Bounds on the spin states of a dimer of σ-bonded four-orbital ions with six electrons

The cluster has eight orbitals and six electrons, with model parameters in eV:
- ions A and B: orbitals σ, a, b and c at ε = 0, with a, b and c raised by 0.5; U = 4, J = 0.8
Each atom has Σ εᵢnᵢ + U Σ nᵢ↑nᵢ↓, plus Kanamori's (U − 5J/2)nᵢnⱼ − 2J Sᵢ·Sⱼ + J(c†ᵢ↑c†ᵢ↓cⱼ↓cⱼ↑ + h.c.) for each pair of its orbitals. The hopping −t Σσ (c†ᵢσ cⱼσ + h.c.) has t = 0.4 for A(σ)–B(σ).

E(S) is this finite model's lowest energy with total spin S, measured from 11.6 eV, the rounded minimum without hopping. Which spin is lowest, and how much of the Hilbert space does a proof need?

Bounds are rounded outwards (lower ones down, upper ones up, after a tiny safety margin that can shift even round values). Differences and percentages come from the printed numbers, and those marked ≤ are rounded up.

Write n(s) for an atom with n electrons and spin s. The atomic multiplets used below are
- A and B: 2(1) at 2.6; 2(0) at 4.2; 3(3/2) at 5.8; 3(1/2) at 8.2; 4(1) at 14.157 and 16.043; 4(0) at 15.757 and 17.643

Sort the states of spin S into classes by the multiplet on each atom, merging classes that differ by a symmetry of the bond pattern. If a state's parts have lengths xₖ, then ⟨H⟩ ≥ Σ fₖxₖ² − 2Σ τₖₗxₖxₗ, where fₖ is class k's atomic energy and τₖₗ, for l < k, is the norm of the hopping between two classes. So this comparison matrix's lowest eigenvalue bounds E(S) from below. H also conserves the parity of the electron count in each of {A(σ), B(σ)}, A(a), A(b), A(c), B(a), B(b) and B(c), so each parity sector can have its own matrix, and E(S) is at least the least of their bounds. Numerically a lowest state lies in (even, even, odd, odd, odd, even, odd) for S = 0 and (even, odd, even, odd, odd, odd, even) for S = 3. There the matrix has six classes for S = 0 and one class for S = 3.

class | A B | f | τ to earlier rows, S = 0 | τ to earlier rows, S = 3 | x² at the bound, S = 0 | true weight
1 | 3(3/2) 3(3/2) | 0 | – | – | 0.986 | 0.986
2 | 3(1/2) 3(1/2) | 4.8 | – | no such state | 0.0001 | 0.0001
3 | 4(1) 2(1) | 5.157 | 0.571 to 1, 0.404 to 2 | no such state | 0.012 | 0.012
4 | 4(1) 2(1) | 7.043 | 0.317 to 1, 0.224 to 2 | no such state | 0.002 | 0.002
5 | 4(0) 2(0) | 8.357 | 0.700 to 2 | no such state | <10⁻⁵ | <10⁻⁵
6 | 4(0) 2(0) | 10.243 | 0.388 to 2 | no such state | <10⁻⁵ | <10⁻⁵

With their entries unrounded, the matrices' lowest eigenvalues are at least −0.0771 and −0.0001. Next, keep all states below a cut in f. Alone they give an upper bound. Keeping their coupling to the rest, whose own block is replaced by floors from its comparison matrix, gives a lower bound. For S = 0 the cuts keep 15, 16, 380 and 839 of 1176 states. The last row is a verified diagonalization, and the others took 18 s in all.

method | E(0) | E(1) | E(2) | E(3)
classes by charge alone | ≥ −0.135 | ≥ −0.336 | ≥ −0.336 | ≥ −0.095
classes by multiplet | ≥ −0.078 | ≥ −0.065 | ≥ −0.040 | ≥ −0.001
classes by multiplet and parity | ≥ −0.078 | ≥ −0.065 | ≥ −0.040 | ≥ −0.001
cut at 1 eV | [−0.078, 0.001] | [−0.065, 0.001] | [−0.040, 0.001] | [−0.001, 0.001]
cut at 3 eV | [−0.078, 0.001] | [−0.065, 0.001] | [−0.040, 0.001] | [−0.001, 0.001]
cut at 6 eV | [−0.078, −0.062] | [−0.065, −0.052] | [−0.040, −0.032] | [−0.001, 0.001]
cut at 10 eV | [−0.078, −0.077] | [−0.065, −0.064] | [−0.040, −0.039] | [−0.001, 0.001]
all states | [−0.0771, −0.0770] | [−0.0649, −0.0648] | [−0.0398, −0.0397] | [−0.0001, 0.0001]

For S = 0 the multiplet bound in the sector shown misses by at most 0.0001 eV. The ground state is a singlet, and the triplet is 12.1 to 12.3 meV higher. Given its upper bound, the rows down to classes by multiplet already exclude the other spins shown. Successive intervals from S = 0 are in the ratio 1 : 2.06 : 3.26, where a Heisenberg coupling gives 1 : 2 : 3 and pure double exchange gives equal ones.

With every hopping scaled, the bound by multiplet and parity and a numerical eigenvector give these brackets.

factor | E(0) | E(1) | E(2) | E(3) | width/|E(0)|
0.25 | [−0.00485, −0.00484] | [−0.00404, −0.00403] | [−0.00243, −0.00242] | [−0.00001, 0.00001] | –
0.5 | [−0.01936, −0.01935] | [−0.01617, −0.01616] | [−0.00976, −0.00975] | [−0.00001, 0.00001] | ≤0.06%
1.5 | [−0.17212, −0.17201] | [−0.14683, −0.14648] | [−0.09211, −0.09210] | [−0.00001, 0.00001] | 0.064%
2 | [−0.30297, −0.30246] | [−0.2632, −0.2613] | [−0.17027, −0.17026] | [−0.00001, 0.00001] | 0.17%